Mean-field theory and entanglement in a compass model in a field on a star with three arms

Each site has a spin ½ with Pauli matrices X, Y, Z, and a string is a product of these. Is the lowest energy of a product of single-site states also a lower bound on the lowest eigenvalue E₀?
  (a) H = 3X₁X₂ + 3Z₁Z₃ + 3Y₁Y₄ − Z₁ − Z₂ − Z₃ − Z₄
  (b) H = −X₁X₂ − Z₁Z₃ − Y₁Y₄ − X₁ − X₂ − X₃ − X₄

Bounds are rounded outwards (lower ones down, upper ones up). Percentages come from the rounded numbers as printed.

(a) Such a product, with Bloch vectors (xᵢ, yᵢ, zᵢ), has the energy E = 3x₁x₂ + 3z₁z₃ + 3y₁y₄ − z₁ − z₂ − z₃ − z₄. Each vector has length at most 1, so with one Lagrange multiplier for each site,
  L = (9/2)(x₁² + y₁² + z₁²) + (5/2)(x₂² + z₂²) + (5/2)z₃² + (5/2)(y₄² + z₄²) ≤ 12,
and completing the squares gives
  2E + L + 56/45 = (1/2)(3x₁ + 2x₂)² + (1/2)x₂² + (1/2)(3y₁ + 2y₄)² + (1/2)y₄² + (1/10)(5z₂ − 2)² + (1/10)(5z₄ − 2)² + (1/10)(6z₁ + 5z₃ − 2)² + (1/90)(9z₁ + 2)².
So every product of single-site states, and every mixture of them, has E ≥ −(12 + 56/45)/2 = −298/45 ≥ −6.6223.

Now allow entanglement, and take these blocks side by side (unnormalized, with Z = 1 on ↑):
  |↑↑↓⟩ + |↑↓↑⟩ − 3|↓↑↑⟩ on sites 1, 2 and 4, with ⟨Z₁⟩ = −7/11, ⟨Z₂⟩ = ⟨Z₄⟩ = 9/11, ⟨X₁X₂⟩ = ⟨Y₁Y₄⟩ = −6/11
  |↑⟩ on site 3, with ⟨Z₃⟩ = 1
A term's mean is the product of its parts' means in the blocks. This gives ⟨H⟩ = 3·(−6/11) + 3·(−7/11) + 3·(−6/11) + 7/11 − 9/11 − 1 − 9/11 = −79/11 ≤ −7.1818. That is 8.4% deeper than the bound on products. So mean-field theory gives no lower bound, and every ground state is entangled.

On any set of mutually anticommuting strings P, Σ⟨P⟩² ≤ 1, because the operator Σ⟨P⟩P has the mean Σ⟨P⟩² and squares to that same number. These inequalities can be added with weights. The weighted sets
  3 × {X₁X₂, Z₂}
  3 × {Z₃}
  11 × {X₁X₂, Z₁Z₃, Y₁Y₄}
  4 × {X₁X₂, Y₁Y₄, Z₁}
  3 × {Y₁Y₄, Z₄}
add up to 18⟨X₁X₂⟩² + 11⟨Z₁Z₃⟩² + 18⟨Y₁Y₄⟩² + 4⟨Z₁⟩² + 3⟨Z₂⟩² + 3⟨Z₃⟩² + 3⟨Z₄⟩² ≤ 24. By Cauchy–Schwarz, with each squared coupling divided by its coefficient in that sum,
  ⟨H⟩² ≤ 24·(9/18 + 9/11 + 9/18 + 1/4 + 1/3 + 1/3 + 1/3) = 810/11,
so all states have ⟨H⟩ ≥ −8.5812.

Hence −8.5812 ≤ E₀ ≤ −7.1818, a gap of 19% of the trial energy's depth below the spectrum's mean (at 0). Numerically (uncertified) E₀ ≈ −7.1962, so the lower bound has 99% of the slack.

(b) Here E = −x₁x₂ − z₁z₃ − y₁y₄ − x₁ − x₂ − x₃ − x₄. With
  L = 2(x₁² + y₁² + z₁²) + 2x₂² + (x₃² + z₃²) + (x₄² + y₄²) ≤ 6,
we have
  2E + L + 4 = (x₃ − 1)² + (x₄ − 1)² + (−y₁ + y₄)² + y₁² + (−z₁ + z₃)² + z₁² + (1/2)(2x₁ − x₂ − 1)² + (3/2)(x₂ − 1)².
So every product of single-site states has E ≥ −(6 + 4)/2 = −5.

Now allow entanglement, and start from the state with X₁ = X₂ = X₃ = X₄ = 1. With c = cos θ and s = sin θ, U = exp(iθG/2) has U†PU = cP + i·sPG if P anticommutes with G. Apply U in turn for
  G = Y₁Z₄, c₁ = 24/25, s₁ = −7/25
  G = Z₁Y₃, c₂ = 24/25, s₂ = 7/25
Only products of the fixed strings have nonzero means in the starting state, so ⟨X₁X₂⟩ = ⟨X₁⟩ = c₁c₂ = 576/625, ⟨Z₁Z₃⟩ = s₂ = 7/25, ⟨Y₁Y₄⟩ = −s₁c₂ = 168/625, ⟨X₂⟩ = 1, ⟨X₃⟩ = c₂ = 24/25, ⟨X₄⟩ = c₁ = 24/25. This gives ⟨H⟩ = −576/625 − 7/25 − 168/625 − 576/625 − 1 − 24/25 − 24/25 = −5.312. That is 6.2% deeper than the bound on products, so the ground state is entangled.

The weighted sets
  1 × {X₂}
  1 × {Z₁Z₃, X₃}
  1 × {X₁X₂, Z₁Z₃, Y₁Y₄}
  1 × {Z₁Z₃, Y₁Y₄, X₁}
  1 × {Y₁Y₄, X₄}
add up to ⟨X₁X₂⟩² + 3⟨Z₁Z₃⟩² + 3⟨Y₁Y₄⟩² + ⟨X₁⟩² + ⟨X₂⟩² + ⟨X₃⟩² + ⟨X₄⟩² ≤ 5. By Cauchy–Schwarz,
  ⟨H⟩² ≤ 5·(1 + 1/3 + 1/3 + 1 + 1 + 1 + 1) = 85/3,
so all states have ⟨H⟩ ≥ −5.3230.

Hence −5.3230 ≤ E₀ ≤ −5.312, a gap of 0.21% of the trial energy's depth below the spectrum's mean (at 0). Numerically E₀ ≈ −5.3166, so the lower bound has 58% of the slack.